Which orbitals give the best lower bound from a few operators: 5 electrons in 6 orbitals of H₂Al···H···H with H1 1.78 Å from Al and 1.01 Å from H5

The reacting complex H₂Al···H···H, with H1 1.78 Å from Al and 1.01 Å from H5, in a straight line. Bond lengths in Å: Al–H3 1.55. We keep 5 electrons in 6 atom-centred combinations of ROHF/def2-SVP orbitals of the doublet, and freeze the other 12. They are 1 = s(H1), 2 = sp(Al), 3 = s(H5), 4 = sp(Al→H3), 5 = s(H3), 6 = p(Al).

Let a_p and b_p remove an up and a down electron from orbital p, and E_pq = a_p†a_q + b_p†b_q. Then H = Σ h_pq E_pq + ½ Σ (pq|rs) (E_pq E_rs − δ_qr E_ps) is defined by these rounded integrals, with h_pq = h_qp and (pq|rs) = (qp|rs) = (rs|pq). Any others are set to zero. That can drop small repulsion integrals, apart from their mean field, which we add to h. With that and the rounding, this H is only a model of the active space. Energies are in millihartree.
h11 = −1671, h22 = −1281, h33 = −1381, h44 = −1253, h55 = −1446, h66 = −1168, h12 = −253, h13 = −223, h14 = 8, h15 = −5, h23 = 26, h24 = −137, h25 = 23, h34 = 9, h35 = −5, h45 = −270
(11|11) = 828, (11|22) = 356, (11|33) = 412, (11|44) = 237, (11|55) = 187, (11|66) = 242, (22|22) = 392, (22|33) = 216, (22|44) = 303, (22|55) = 239, (22|66) = 303, (33|33) = 652, (33|44) = 162, (33|55) = 136, (33|66) = 167, (44|44) = 383, (44|55) = 363, (44|66) = 305, (55|55) = 772, (55|66) = 254, (66|66) = 312
(12|12) = 12, (13|13) = 11, (14|14) = 2, (16|16) = 2, (23|23) = 3, (24|24) = 27, (25|25) = 5, (26|26) = 37, (45|45) = 13, (46|46) = 42, (56|56) = 2
(11|12) = 5, (11|14) = −19, (11|24) = 22, (11|25) = 5, (11|35) = −3, (11|45) = −8, (22|12) = 18, (22|13) = −6, (22|14) = −4, (22|23) = −10, (22|24) = 18, (22|25) = 7, (22|34) = 2, (22|45) = −5, (33|12) = 2, (33|13) = 10, (33|14) = −10, (33|23) = 25, (33|24) = 10, (33|25) = 3, (33|35) = −7, (33|45) = −5, (44|13) = −2, (44|23) = −5, (44|24) = 20, (44|25) = −8, (44|34) = 6, (44|45) = 21, (55|12) = −4, (55|15) = 4, (55|23) = −3, (55|24) = 9, (55|25) = −22, (55|34) = 8, (55|35) = −6, (55|45) = 14, (66|12) = 2, (66|13) = −2, (66|14) = −2, (66|23) = −5, (66|24) = 14, (66|34) = 3, (66|45) = 3
(12|13) = −3, (12|23) = −2, (12|24) = 4, (14|24) = −3, (16|46) = −2, (24|25) = −5, (25|45) = −3, (26|46) = 19

E₀ is the lowest energy of this finite-basis H for 5 electrons with total spin 1/2. ⟨H⟩ is linear in the moments γ_pq = ⟨E_pq⟩ and Γ(pq|rs) = ⟨E_pq E_rs⟩ − δ_qr γ_ps, the spin-free one- and two-electron reduced density matrices (RDMs). As H is real, we can take the state to be real, with γ_pq = γ_qp and Γ(pq|rs) = Γ(rs|pq) = Γ(qp|sr). Minimizing ⟨H⟩ over all values of the moments that meet a chosen set of necessary conditions is a semidefinite program, and gives a lower bound (the variational 2-RDM method, or bootstrap).

Our operators are the excitations E_pq, the triplet excitations M_pq = √6 b_p†a_q, the singlet pairs S_pq = b_q a_p + b_p a_q, the triplet pairs T_pq = √6 a_q a_p, the hole pairs S† and T†, and c_p = √2 a_p and c†. The square roots only clear fractions. Averaging a state over all directions of its spin leaves γ and Γ unchanged, so we always do so, for trial states too. Then γ and Γ determine the averages of our operators' products. Normal ordering gives
⟨S_pq†S_rs⟩ = Γ(pr|qs) + Γ(ps|qr)
⟨T_pq†T_rs⟩ = Γ(pr|qs) − Γ(ps|qr)

The N-representability conditions that we impose are:
- Sum rules, two for the number of electrons and one for the total spin: Σ γ_pp = 5, Σ_r Γ(pq|rr) = 4γ_pq and Σ Γ(pq|qp) = −4.
- Box bounds: 0 ≤ γ_pp ≤ 2, 0 ≤ Γ(pp|qq) ≤ 4, and any other γ is within ±1 and Γ within ±2.
- ⟨A†A⟩ ≥ 0 for each single operator A above.
- The square O†O has ⟨O†O⟩ ≥ 0 for every real combination O of the operators in a chosen basis, so that their moment matrix ⟨A†B⟩ is positive semidefinite. It has a block for each type of operator, and the constant 1 counts as type E. Complete blocks give the P (S, T), Q (S†, T†) and G (E, M) conditions.

This H is small enough to diagonalize, so we do that first. To make a trial state, we take the main kets of the exact lowest state, and optimize and round their amplitudes. This trial state, which we don't normalize, gives an upper bound. In its kets, pq creates the singlet pair a_p†b_q† + a_q†b_p†, pp creates a_p†b_p†, and a lone p creates a_p†.
ψ = 50|11 55 3⟩ + 49|11 45 3⟩ − 37|33 45 2⟩ − 37|33 55 2⟩ + 36|12 55 3⟩ + 35|12 45 3⟩ − 33|13 55 2⟩ + 32|11 44 3⟩ − 32|11 55 2⟩ − 32|13 45 2⟩ + 32|22 55 3⟩ − 31|11 45 2⟩ + 31|22 45 3⟩ − 30|33 45 1⟩ − 30|33 55 1⟩ − 25|33 44 2⟩ + 23|12 44 3⟩ − 21|13 44 2⟩ − 20|11 44 2⟩ + 20|22 44 3⟩ − 20|33 44 1⟩ + 16|22 45 1⟩ + 16|22 55 1⟩ + 11|11 44 5⟩ + 11|13 44 5⟩ − 10|11 55 4⟩ − 10|13 55 4⟩ + 10|22 44 1⟩ + 8|33 44 5⟩ − 7|33 55 4⟩ + 6|13 22 5⟩ + 6|22 33 5⟩ + 5|12 44 5⟩ − 5|12 55 4⟩ + 4|12 33 5⟩ − 4|15 44 3⟩ + 4|23 44 5⟩ − 4|23 55 4⟩ + 3|11 22 5⟩ − 3|11 23 5⟩ − 3|13 66 5⟩ + 3|14 55 3⟩ + 3|22 33 4⟩ + 2|11 33 5⟩ − 2|11 66 5⟩ + 2|12 33 4⟩ + 2|13 22 4⟩ − 2|22 55 4⟩ + 2|24 55 3⟩ − 2|25 44 3⟩ − 2|33 66 5⟩ − |11 23 4⟩ − |12 66 3⟩ + |13 24 5⟩ − |13 66 4⟩
Its energy is U ≈ −5396.506, and its correlation energy, counted from the determinant of its most occupied natural orbitals, is 31. The orbitals hold 1.07, 0.83, 1.07, 0.84, 1.18 and 0.00 electrons, each rounded separately. By the gap we mean U minus the lower bound, and by a gain or loss a rise or fall of the lower bound. We also solve with complete blocks beforehand, and use that bound and E₀ to judge our progress and decide when to stop.

We start with these operators in the basis:
Complete blocks: E, M, S†, T†
The bound is then −5412.65.

A complete block is the same condition in any orbitals, but a few operators are not, and nor are the box bounds. We add up to 11 operators in these orbitals, and then start again in localized orbitals that span the same space. To set that budget, we made a first run in each set of orbitals, not shown here. Each could go past 11 operators while its gap was still large, but had to stop once it had 23 or more. They added 12 and 11 respectively. We took the smallest number, but at least 11. At each step we look for single operators or small groups that would rule out the current minimizer, and shortlist them, mainly by cheap estimates that use ψ. We try each candidate by solving again, and keep the one that raises the bound most per operator. Those that we show or work through are picked afterwards: the winner, and a sample that favours large gains and violations. Choices are made before rounding, and ties or very near ties are broken arbitrarily. Gains, losses and computed bounds follow from the rounded gaps, so a very small gain or loss shows as zero. Moments, matrix entries, weights and other diagnostics are each rounded from unrounded values, so they can disagree in the last digits, or show as zero when small. Numbers are computed in floating point unless they are called proved. Proved bounds are rounded outwards, and the windows between them come from the printed numbers, as do percentages. By the minimizer we mean the optimal moments, taken near their analytic centre if they aren't unique.

The dual solution is a certificate: it writes ⟨H⟩ as the bound plus nonnegative terms, such as weighted squares. A term's slack is its value in ψ, so the slacks add up to the gap and show where the bound, or ψ, falls short. In a tight certificate, an operator's square can therefore have a large weight only if the operator nearly annihilates ψ. A certificate's split into squares isn't unique, so squares that we quote in different places can come from different splits. If a square averages to −v at the minimizer, forcing it up to zero should raise the bound by about kv²/2, where k is its stiffness. A new operator often gains more than that, since it allows other squares too. One extra solve gives the stiffness of every square: 1/k = gᵀ(∇²Φ)⁻¹g, where g is the gradient of that average with respect to the independent moments, and Φ = −μ Σ log det is the interior-point solver's barrier, summed over the blocks and scalar inequalities, at the central path's point with μ = gap/200.

Step 1. The gap is 16.14. We try 14 candidates, and show 8.
Terms with most slack, taking at most one from each block: the square of M12 + 0.9 M13 + 0.89 M31 + 0.31 M23 + … with weight 22 has 2.5; the square of E26 + 0.71 E46 + 0.45 E62 + 0.39 E64 + … with weight 32 has 2.3.
The off-diagonal moments that lower the minimizer's energy most, relative to ψ, are Γ(26|26) = −0.14 (0.00 in ψ; coefficient 37 in ⟨H⟩, counting every term with this moment), γ13 = 0.655 (0.645 in ψ; coefficient −446 in ⟨H⟩) and γ24 = 0.144 (0.128 in ψ; coefficient −274 in ⟨H⟩).
add | lowest eigenvector of the enlarged matrix | eigenvalue −v | eigenvector's square in ψ | k | kv²/2 | gain
S11, S12, S22 | 0.8 S22 − 0.6 S12 + 0.2 S11 | −0.044 | 0.010 | 370 | 0.36 | 0.37
S12, S22 | 0.9 S22 − 0.5 S12 | −0.030 | 0.021 | 280 | 0.13 | 0.12
S22, S23, S66 | 0.8 S66 + 0.5 S22 − 0.4 S23 | −0.26 | 0.054 | 72 | 2.4 | 2.35
S22, S44, S66 | 0.8 S66 + 0.5 S22 + 0.2 S44 | −0.20 | 0.11 | 140 | 2.8 | 2.83
S22, S66 | 0.8 S66 + 0.5 S22 | −0.17 | 0.10 | 140 | 2.0 | 2.24
S23, S66 | 0.9 S66 − 0.5 S23 | −0.076 | 0.038 | 89 | 0.26 | 0.44
S44, S66 | S66 + 0.2 S44 | −0.030 | 0.024 | 800 | 0.36 | 0.53
T12, T23 | 0.9 T12 + 0.5 T23 | −0.015 | 0.031 | 930 | 0.10 | 0.09
We keep S22 and S66. The new certificate has S22 in the square of S66 + 0.23 S22, with weight 29, and its cross terms with S22 supply 27 of the coefficient 37 of Γ(26|26) in ⟨H⟩.

Step 2. The gap is 13.90. We try 21 candidates, and show 8.
Slack in each block or other part of the certificate, leaving out any that rounds to zero: E 4.5, M 7.0, S 0.5, S† 1.9.
add | eigenvector | −v | in ψ | k | kv²/2 | gain
S12 | 0.7 S22 + 0.6 S66 − 0.4 S12 | −0.056 | 0.012 | 170 | 0.27 | 0.24
S13, S33 | 0.6 S33 + 0.5 S66 − 0.5 S13 + 0.4 S22 | −0.13 | 0.014 | 38 | 0.32 | 1.54
S13, S33, S44 | 0.6 S33 + 0.5 S66 + 0.4 S22 − 0.4 S13 + … | −0.14 | 0.030 | 36 | 0.35 | 2.12
S15 | S66 + 0.2 S22 + 0.2 S15 | −0.016 | 0.027 | 750 | 0.10 | 0.19
S25 | 0.9 S66 + 0.3 S25 + 0.1 S22 | −0.050 | 0.040 | 280 | 0.35 | 0.72
S44 | 0.9 S66 + 0.3 S22 + 0.2 S44 | −0.032 | 0.049 | 820 | 0.42 | 0.59
T12, T23 | 0.9 T12 + 0.5 T23 | −0.0061 | 0.031 | 1000 | 0.02 | 0.02
T25, T34, T45 | T45 − 0.2 T25 + 0.1 T34 | −0.015 | 0.0038 | 3400 | 0.38 | 0.34
We keep S13 and S33.

Step 3. The gap is 12.36. We try 18 candidates, and show 11.
(a) The minimizer has Γ(26|56) = −0.089 (−0.01 in ψ; coefficient 0 in ⟨H⟩), Γ(22|55) = 0.96, Γ(25|52) = −0.47 and Γ(66|66) = 0.010. For O = S66 + 0.3 S25,
⟨O†O⟩ = 2Γ(66|66) + 0.09[Γ(22|55) + Γ(25|52)] + 1.2Γ(26|56) = 0.020 + 0.044 − 0.107 = −0.043, against 0.033 in ψ.
Adding S25 would give the enlarged matrix the lowest eigenvalue −0.057, whose eigenvector's square has stiffness 320, which suggests a gain of 0.52. It gains 0.85.
(b) The minimizer has Γ(46|46) = −0.06 (−0.01 in ψ; coefficient 42 in ⟨H⟩) and Γ(24|24) = −0.03 (0.01 in ψ; coefficient 27 in ⟨H⟩). For A = S66, B = S44, C = S45 and D = S22,
⟨A†A⟩ = 2Γ(66|66) = 0.02
⟨A†B⟩ = 2Γ(46|46) = −0.112, ⟨B†B⟩ = 2Γ(44|44) = 0.50
⟨A†C⟩ = 2Γ(46|56) = −0.07, ⟨B†C⟩ = 2Γ(44|45) = 0.75, ⟨C†C⟩ = Γ(44|55) + Γ(45|54) = 1.16
⟨A†D⟩ = 2Γ(26|26) = −0.08, ⟨B†D⟩ = 2Γ(24|24) = −0.07, ⟨C†D⟩ = 2Γ(24|25) = 0.05, ⟨D†D⟩ = 2Γ(22|22) = 0.32
So O = A + 0.9B − 0.5C + 0.4D has ⟨O†O⟩ = −0.17, against 0.089 in ψ.
Adding S44 and S45 would give eigenvalue −0.092 and stiffness 220, so we expect 0.93. They gain 1.48, and separately they gain 0.58 and 0.08.
Gains from other candidates: S11 → 0.16; S23, S44 and S45 → 1.60; S34 → 0.28; S35 → 0.15; S44 → 0.58; S44, S45 and S55 → 2.18; S45 → 0.08; S55 → 0.11; T25, T35 and T45 → 0.44.
We keep S25, which takes a singlet pair from sp(Al) and s(H3).

In tables, O combines the new operators, and perhaps some already in the basis, so that its square has a negative average at the minimizer.

Steps 4 to 9, showing only what we keep:
step | gap | add | O | ⟨O†O⟩ | in ψ | gain
4 | 11.51 | S44 | S66 + 0.3 S22 + 0.3 S44 | −0.024 | 0.074 | 0.62
5 | 10.89 | S45 | S44 + 0.9 S66 − 0.6 S45 + 0.4 S22 | −0.070 | 0.091 | 0.54
6 | 10.35 | S55 | S45 − 0.7 S55 − 0.5 S44 − 0.1 S22 | −0.016 | 0.0069 | 0.51
7 | 9.84 | S24 | S66 + 0.9 S24 − 0.5 S25 | −0.093 | 0.032 | 0.58
8 | 9.26 | S34 | S33 − 0.75 S13 + 0.4 S22 − 0.1 S25 + 0.1 S34 | −0.0051 | 0.010 | 0.15
9 | 9.11 | S12 | S66 + 0.9 S22 + 0.8 S13 − 0.8 S33 − 0.7 S12 + 0.2 S44 | −0.035 | 0.049 | 0.16

With 11 operators added, the bound is −5405.46 and the gap is 8.95.

The sum-of-squares certificate for the conditions that we chose, rounded to rational numbers and verified in exact arithmetic, proves E₀ ≥ −5405.46. These are some of its main squares:
weight | operator | slack
358 | E11 + 0.42 E33 − 0.29 E12 − 1.22 + … | 0.7
64 | S45 − 0.8 S55 − 0.31 S44 − 0.06 S66 + … | 0.1
40 | M12 + 0.83 M13 − 0.81 M11 + 0.29 M23 + … | 1.2
The operator S45 − 0.8 S55 takes an electron from the antibonding combination of sp(Al→H3) and s(H3), φ4 − 0.8φ5 (where φ_p is orbital p), which holds only 0.04 electrons. So its square averages to only 0.052 in ψ, against 1.1 for S45 alone.

With the trial state, we have proved −5405.46 ≤ E₀ ≤ −5396.50, a window of 8.96, or 29% of ψ's correlation energy. Our earlier diagonalization gave E₀ ≈ −5397.93, so the lower bound is off by 7.53 and the upper by 1.43.

Now take localized orbitals. In terms of the first set of orbitals χ, they are:
1 = σ(Al–H1–H5) ≈ 0.73χ1 + 0.46χ2 + 0.51χ3
2 = σ(Al–H3) ≈ 0.64χ4 + 0.77χ5
3 = sp(Al) − s(H5) ≈ 0.13χ1 + 0.63χ2 − 0.75χ3 + 0.07χ4 − 0.13χ5
4 = p(Al) ≈ χ6
5 = σ*(Al–H1–H5) ≈ −0.67χ1 + 0.60χ2 + 0.41χ3 + 0.11χ4 − 0.11χ5
6 = σ*(Al–H3) ≈ 0.06χ1 − 0.20χ2 + 0.76χ4 − 0.62χ5
The integrals are rounded afresh, so E₀ may change a little:
h11 = −1838, h22 = −1638, h33 = −1382, h44 = −1168, h55 = −1153, h66 = −1023, h12 = −27, h13 = −27, h15 = 150, h16 = −38, h23 = −26, h25 = −31, h26 = 50, h35 = 6, h36 = −41, h56 = −70
(11|11) = 532, (11|22) = 196, (11|33) = 398, (11|44) = 233, (11|55) = 473, (11|66) = 216, (22|22) = 550, (22|33) = 207, (22|44) = 279, (22|55) = 227, (22|66) = 435, (33|33) = 375, (33|44) = 230, (33|55) = 361, (33|66) = 219, (44|44) = 312, (44|55) = 251, (44|66) = 278, (55|55) = 455, (55|66) = 240, (66|66) = 392
(13|13) = 97, (14|14) = 9, (15|15) = 106, (16|16) = 7, (23|23) = 12, (24|24) = 20, (25|25) = 12, (26|26) = 95, (34|34) = 16, (35|35) = 75, (36|36) = 14, (45|45) = 18, (46|46) = 20, (56|56) = 16
(11|12) = −3, (11|13) = −18, (11|15) = −114, (11|16) = 8, (11|23) = 26, (11|25) = 18, (11|26) = 16, (11|35) = −64, (11|36) = −11, (11|56) = −11, (22|13) = 42, (22|15) = 6, (22|16) = 17, (22|23) = −38, (22|25) = −20, (22|26) = −98, (22|35) = 53, (22|36) = 41, (22|56) = 48, (33|13) = −38, (33|15) = −11, (33|16) = 4, (33|23) = 21, (33|25) = 12, (33|26) = 13, (33|35) = −58, (33|36) = −8, (44|12) = 8, (44|13) = 49, (44|23) = 5, (44|25) = 13, (44|26) = 23, (44|35) = 47, (44|56) = 6, (55|13) = 3, (55|15) = −107, (55|16) = 8, (55|23) = 20, (55|25) = 17, (55|26) = 15, (55|35) = −41, (55|36) = −7, (55|56) = −8, (66|13) = 44, (66|16) = 6, (66|23) = −24, (66|25) = −13, (66|26) = −69, (66|35) = 49, (66|36) = 22, (66|56) = 27
(12|13) = 10, (12|23) = 3, (12|25) = 4, (12|26) = 6, (12|35) = 8, (13|15) = −27, (13|16) = −5, (13|25) = 8, (13|26) = 6, (13|35) = 68, (14|24) = 7, (14|34) = 11, (14|45) = 11, (14|46) = 4, (15|16) = −4, (15|25) = −4, (15|35) = 6, (15|56) = 9, (16|26) = −4, (16|35) = −3, (16|36) = 8, (16|56) = 7, (23|25) = 10, (23|26) = 23, (23|35) = −5, (23|36) = −3, (23|56) = −3, (24|34) = 10, (24|45) = 12, (24|46) = 17, (25|26) = 22, (25|35) = 5, (26|36) = −18, (26|56) = −18, (34|45) = 16, (34|46) = 6, (35|36) = 4, (35|56) = 3, (36|56) = 14, (45|46) = 8

As before, we first diagonalize H, solve with complete blocks, and make a trial state:
ψ = 100|11 22 3⟩ − 10|13 22 5⟩ − 9|22 55 3⟩ − 8|11 66 3⟩ − 5|15 22 3⟩ + 3|11 33 6⟩ + 3|11 44 2⟩ − 3|22 33 5⟩ + 2|11 22 5⟩ − 2|11 44 3⟩ − 2|11 56 3⟩ − 2|11 66 2⟩ + |11 33 5⟩ − |11 35 2⟩ − |11 36 2⟩ − |11 55 3⟩ + |12 44 3⟩ + |13 66 5⟩ + |22 44 1⟩ + |25 33 1⟩ + |55 66 3⟩
Its energy is U ≈ −5398.016, and its correlation energy, counted from its first ket, is 31. The orbitals hold 1.97, 1.98, 1.00, 0.00, 0.03 and 0.02 electrons.

With the same starting basis, the bound is −5413.12.

Step 1. The gap is 15.10. We try 12 candidates, and show 7.
Terms with most slack: the square of E35 + 0.96 E13 + 0.92 E22 − 1.52 + … with weight 101 has 2.2; the square of M35 + 0.85 M11 − 0.49 M55 + 0.45 M15 + … with weight 19 has 2.0; the square of S22† + 0.52 S11† + 0.28 S12† + 0.23 S33† + … with weight 40 has 1.1.
(a) The minimizer has Γ(13|55) = −0.013 (0.001 in ψ; coefficient 6 in ⟨H⟩), Γ(35|53) = 0.019 (−0.002 in ψ; coefficient 75 in ⟨H⟩), Γ(15|53) = 0.005 (−0.004 in ψ; coefficient 12 in ⟨H⟩), Γ(11|55) = 0.004, Γ(15|51) = −0.004 and Γ(33|55) = 0.021. For O = T35 + 0.9 T15,
⟨O†O⟩ = [Γ(33|55) − Γ(35|53)] + 0.81[Γ(11|55) − Γ(15|51)] + 1.8[Γ(13|55) − Γ(15|53)] = 0.002 + 0.006 − 0.032 = −0.024, against 0.074 in ψ.
Adding T15 and T35 would give eigenvalue −0.013 and stiffness 1100, so we expect 0.09. They gain 0.11.
(b) The minimizer has Γ(14|34) = −0.077 (−0.01 in ψ; coefficient 22 in ⟨H⟩), Γ(11|33) = 1.86, Γ(13|31) = −0.90 and Γ(44|44) = 0. For O = S44 + 0.2 S13,
⟨O†O⟩ = 2Γ(44|44) + 0.04[Γ(11|33) + Γ(13|31)] + 0.8Γ(14|34) = 0.000 + 0.038 − 0.062 = −0.024, against 0.038 in ψ.
Adding S13 and S44 would give eigenvalue −0.024 and stiffness 520, so we expect 0.15. They gain 0.28.
(c) The minimizer has Γ(34|34) = −0.18 (0.00 in ψ; coefficient 16 in ⟨H⟩), Γ(33|33) = 0, Γ(35|35) = −0.09, Γ(45|45) = 0.00 and Γ(55|55) = 0.03. For O = S33 + 0.9 S44 + 0.4 S55,
⟨O†O⟩ = 2Γ(33|33) + 1.62Γ(44|44) + 0.32Γ(55|55) + 3.6Γ(34|34) + 1.6Γ(35|35) + 1.44Γ(45|45) = 0.00 + 0.00 + 0.01 − 0.65 − 0.14 + 0.00 = −0.78, against 0.019 in ψ.
Adding S33, S44 and S55 would give eigenvalue −0.40 and stiffness 20, so we expect 1.6. They gain 2.20.
Gains from other candidates: S33 and S44 → 0.88; S33, S44 and S66 → 1.17; S33 and S55 → 1.10; T15, T35 and T36 → 0.11.
We keep S33, S44 and S55. Since S55 takes an electron from the nearly empty σ*(Al–H1–H5), it nearly annihilates ψ, and its square averages to only 0.032 there. The new certificate has S55 in the square of S33 + 0.53 S55 + 0.09 S44, with weight 14, and its cross terms with S55 supply 29 of the coefficient 75 of Γ(35|35) in ⟨H⟩.

Step 2. The gap is 12.90. We try 18 candidates, and show 8.
Off the diagonal, the energy is lowered most by Γ(15|15) = −0.22 (−0.18 in ψ; coefficient 106 in ⟨H⟩), Γ(11|35) = 0.068 (0.040 in ψ; coefficient −128 in ⟨H⟩), Γ(13|22) = −0.04 (0.00 in ψ; coefficient 84 in ⟨H⟩) and Γ(26|26) = −0.20 (−0.16 in ψ; coefficient 95 in ⟨H⟩).
add | eigenvector | −v | in ψ | k | kv²/2 | gain
S12 | S44 − 0.09 S33 − 0.07 S55 + 0.05 S12 | −0.0058 | 0.0078 | 1400 | 0.02 | 0.07
S13 | S44 + 0.2 S33 + 0.2 S13 + 0.1 S55 | −0.030 | 0.030 | 450 | 0.20 | 0.39
S22 | S44 + 0.2 S33 + 0.1 S55 + 0.04 S22 | −0.0075 | 0.0077 | 2300 | 0.06 | 0.14
S35 | 0.6 S33 − 0.6 S44 − 0.6 S35 + 0.2 S55 | −0.041 | 0.020 | 220 | 0.18 | 0.40
S36 | 0.7 S33 − 0.7 S36 + 0.2 S55 − 0.03 S44 | −0.025 | 0.0044 | 220 | 0.07 | 0.10
S56 | 0.7 S56 + 0.7 S33 + 0.2 S55 − 0.09 S44 | −0.041 | 0.0062 | 98 | 0.08 | 0.10
S66 | 0.7 S33 + 0.7 S66 + 0.1 S55 + 0.1 S44 | −0.13 | 0.019 | 34 | 0.29 | 0.31
T15, T35 | 0.8 T15 + 0.6 T35 | −0.012 | 0.040 | 1200 | 0.09 | 0.12
We keep S35, which takes a singlet pair from sp(Al) − s(H5) and σ*(Al–H1–H5). Since S35 takes an electron from the nearly empty σ*(Al–H1–H5), it nearly annihilates ψ, and its square averages to only 0.032 there. The new certificate has S35 in the square of S33 − 0.51 S44 + 0.51 S55 − 0.47 S35, with weight 13, and its cross terms with S35 supply −24 of the coefficient −116 of Γ(33|35) in ⟨H⟩.

Step 3. The gap is 12.50. We try 17 candidates, and show 8.
(a) The minimizer has Γ(14|34) = −0.082 (−0.01 in ψ; coefficient 22 in ⟨H⟩), Γ(11|33) = 1.90, Γ(13|31) = −0.93, Γ(13|35) = −0.18, Γ(15|33) = 0.01, Γ(33|55) = 0.03, Γ(34|54) = −0.004, Γ(35|53) = 0.01 and Γ(44|44) = 0.001. For O = S44 + 0.6 S35 + 0.3 S13,
⟨O†O⟩ = 2Γ(44|44) + 0.36[Γ(33|55) + Γ(35|53)] + 0.09[Γ(11|33) + Γ(13|31)] + 2.4Γ(34|54) + 1.2Γ(14|34) + 0.36[Γ(13|35) + Γ(15|33)] = 0.002 + 0.014 + 0.087 − 0.010 − 0.098 − 0.061 = −0.066, against 0.041 in ψ.
Adding S13 would give eigenvalue −0.047 and stiffness 380, so we expect 0.42. It gains 0.56.
(b) The minimizer has Γ(24|24) = −0.084 (−0.04 in ψ; coefficient 20 in ⟨H⟩), Γ(44|44) = 0.0007 (0.0031 in ψ) and Γ(22|22) = 1.96. For O = S44 + 0.04 S22,
⟨O†O⟩ = 2Γ(44|44) + 0.0032Γ(22|22) + 0.16Γ(24|24) = 0.0014 + 0.0063 − 0.0134 = −0.0057, against 0.0063 in ψ.
Adding S22 would give eigenvalue −0.0082 and stiffness 2400, so we expect 0.08. It gains 0.16.
(c) The minimizer has Γ(33|66) = 0.007 (0.016 in ψ) and Γ(23|66) = 0.0061 (0.0034 in ψ; coefficient −48 in ⟨H⟩). For A = T26, B = T36 and C = T16,
⟨A†A⟩ = Γ(22|66) − Γ(26|62) = 0
⟨A†B⟩ = Γ(23|66) − Γ(26|63) = 0.010, ⟨B†B⟩ = Γ(33|66) − Γ(36|63) = 0.010
⟨A†C⟩ = Γ(12|66) − Γ(16|62) = 0.009, ⟨B†C⟩ = Γ(13|66) − Γ(16|63) = −0.010, ⟨C†C⟩ = Γ(11|66) − Γ(16|61) = 0.05
So O = A − 0.7B − 0.2C has ⟨O†O⟩ = −0.014, against 0.0069 in ψ.
Adding T16, T26 and T36 would give eigenvalue −0.0088 and stiffness 1500, so we expect 0.06. They gain 0.20.
Gains from other candidates: S11 → 0.52; S23 → 0.31; S26 → 0.03; S66 → 0.35; T15 and T35 → 0.06.
We keep S13, which takes a singlet pair from σ(Al–H1–H5) and sp(Al) − s(H5). To see why S35 and S13 go together, note that S35|13 22 5⟩ = S13|11 22 3⟩ and S35|15 22 3⟩ = S13|11 22 3⟩. In ψ, |13 22 5⟩, |15 22 3⟩ and |11 22 3⟩ have amplitudes −10, −5 and 100, so they cancel in S35 + 0.15 S13. Its square averages to 0.0066 in ψ, against 0.032 for S35 alone. The new certificate has S13 in the square of S44 + 0.67 S35 − 0.62 S33 + 0.18 S13 + …, with weight 14, and its cross terms with S13 supply 10 of the coefficient 22 of Γ(14|34) in ⟨H⟩.

Step 4. The gap is 11.94. We try 16 candidates.
Slack by part: single operators 0.3, E 4.8, M 4.7, S 0.6, S† 1.5.
As a check, we then solve for each operator not yet in block S, with these gains: S11 → 0.60; S12 → 0.12; S14 → 0.00; S15 → 0.45; S16 → 0.00; S22 → 0.15; S23 → 0.58; S24 → 0.00; S25 → 0.04; S26 → 0.08; S34 → 0.00; S36 → 0.06; S45 → 0.00; S46 → 0.00; S56 → 0.10; S66 → 0.51.
The best of these is also the best of our candidates. We keep S11, which takes a singlet pair from σ(Al–H1–H5). Note that S55|22 55 3⟩ = S11|11 22 3⟩. These kets have amplitudes −9 and 100 in ψ, so they cancel in S55 + 0.09 S11. Its square averages to 0.00055 in ψ, against 0.032 for S55 alone. The new certificate has S11 in the square of S33 − 0.73 S35 + 0.57 S55 + 0.39 S44 + 0.09 S11 + …, with weight 20, and its cross terms with S11 supply 2.8 of the coefficient 9 of Γ(14|14) in ⟨H⟩.

Step 5. The gap is 11.34. We try 15 candidates, and show 8.
add | eigenvector | −v | in ψ | k | kv²/2 | gain
S12 | S44 + 0.08 S35 + 0.07 S12 + 0.07 S13 + … | −0.010 | 0.013 | 1100 | 0.06 | 0.13
S15 | 0.7 S15 + 0.7 S44 − 0.09 S55 − 0.05 S33 + … | −0.017 | 0.0035 | 570 | 0.08 | 0.48
S22 | 0.9 S44 + 0.3 S55 + 0.3 S35 + 0.04 S22 + … | −0.0076 | 0.0094 | 3100 | 0.09 | 0.14
S23 | S44 + 0.2 S23 + 0.1 S55 − 0.1 S35 + … | −0.048 | 0.030 | 310 | 0.36 | 0.59
S36 | 0.7 S36 − 0.5 S33 − 0.4 S55 − 0.3 S44 + … | −0.016 | 0.0074 | 340 | 0.04 | 0.07
S66 | 0.7 S33 + 0.7 S66 + 0.1 S44 + 0.1 S35 + … | −0.14 | 0.024 | 41 | 0.40 | 0.56
T16, T26, T36 | 0.8 T26 − 0.6 T36 − 0.2 T16 | −0.0093 | 0.0054 | 1500 | 0.06 | 0.22
T26, T36 | 0.8 T26 − 0.5 T36 | −0.0061 | 0.0027 | 1800 | 0.03 | 0.11
We keep S23, which takes a singlet pair from σ(Al–H3) and sp(Al) − s(H5). Note that S44|11 44 2⟩ = −2 S23|11 22 3⟩. These kets have amplitudes 3 and 100 in ψ, so they cancel in S44 + 0.06 S23. Its square averages to 0.0028 in ψ, against 0.0062 for S44 alone. The new certificate has S23 in the square of S44 + 0.18 S33 + 0.16 S55 + 0.09 S23 + …, with weight 29, and its cross terms with S23 supply 11 of the coefficient 20 of Γ(24|34) in ⟨H⟩.

Steps 6 to 9, showing only what we keep:
step | gap | add | O | ⟨O†O⟩ | in ψ | gain
6 | 10.75 | S66 | S33 + 0.9 S66 | −0.25 | 0.030 | 0.57
7 | 10.18 | S22 | S66 + 0.7 S44 + 0.1 S13 + 0.1 S22 | −0.032 | 0.0082 | 0.86
8 | 9.32 | S15 | S15 + 0.8 S66 + 0.1 S22 | −0.015 | 0.0077 | 0.43
9 | 8.89 | S12 | S44 + 0.1 S12 + 0.1 S23 | −0.013 | 0.016 | 0.43

With 11 operators added, the bound is −5406.48 and the gap is 8.46.

The sum-of-squares certificate for the conditions that we chose, rounded to rational numbers and verified in exact arithmetic, proves E₀ ≥ −5406.48. These are some of its main squares:
weight | operator | slack
190 | E22 + 0.93 E66 + 0.38 E35 − 1.48 + … | 0.8
160 | E26 + 0.19 E44 + 0.17 E35 + 0.19 + … | 0.4
135 | M15 − 0.1 M33 − 0.1 M51 − 0.1 M35 + … | 0.6
The sum E22 + E66 counts the electrons in σ(Al–H3) and σ*(Al–H3) together, and that number fluctuates much less than its parts: its variance is 0.0058 in ψ, against 0.036 for E22 alone.

With the trial state, we have proved −5406.48 ≤ E₀ ≤ −5398.01, a window of 8.47, or 27% of ψ's correlation energy. Our earlier diagonalization gave E₀ ≈ −5399.02, so the lower bound is off by 7.46 and the upper by 1.01.

Each set of orbitals has its own trial state, and complete blocks would leave them gaps of 6.88 and 6.52. So to compare them, we give how far each gap is above that:
operators added, at most | atom-centred orbitals | localized orbitals
0 | 9.26 | 8.58
2 | 7.02 | 8.58
4 | 5.48 | 5.98
7 | 3.47 | 4.23
9 | 2.38 | 2.80
11 | 2.07 | 1.94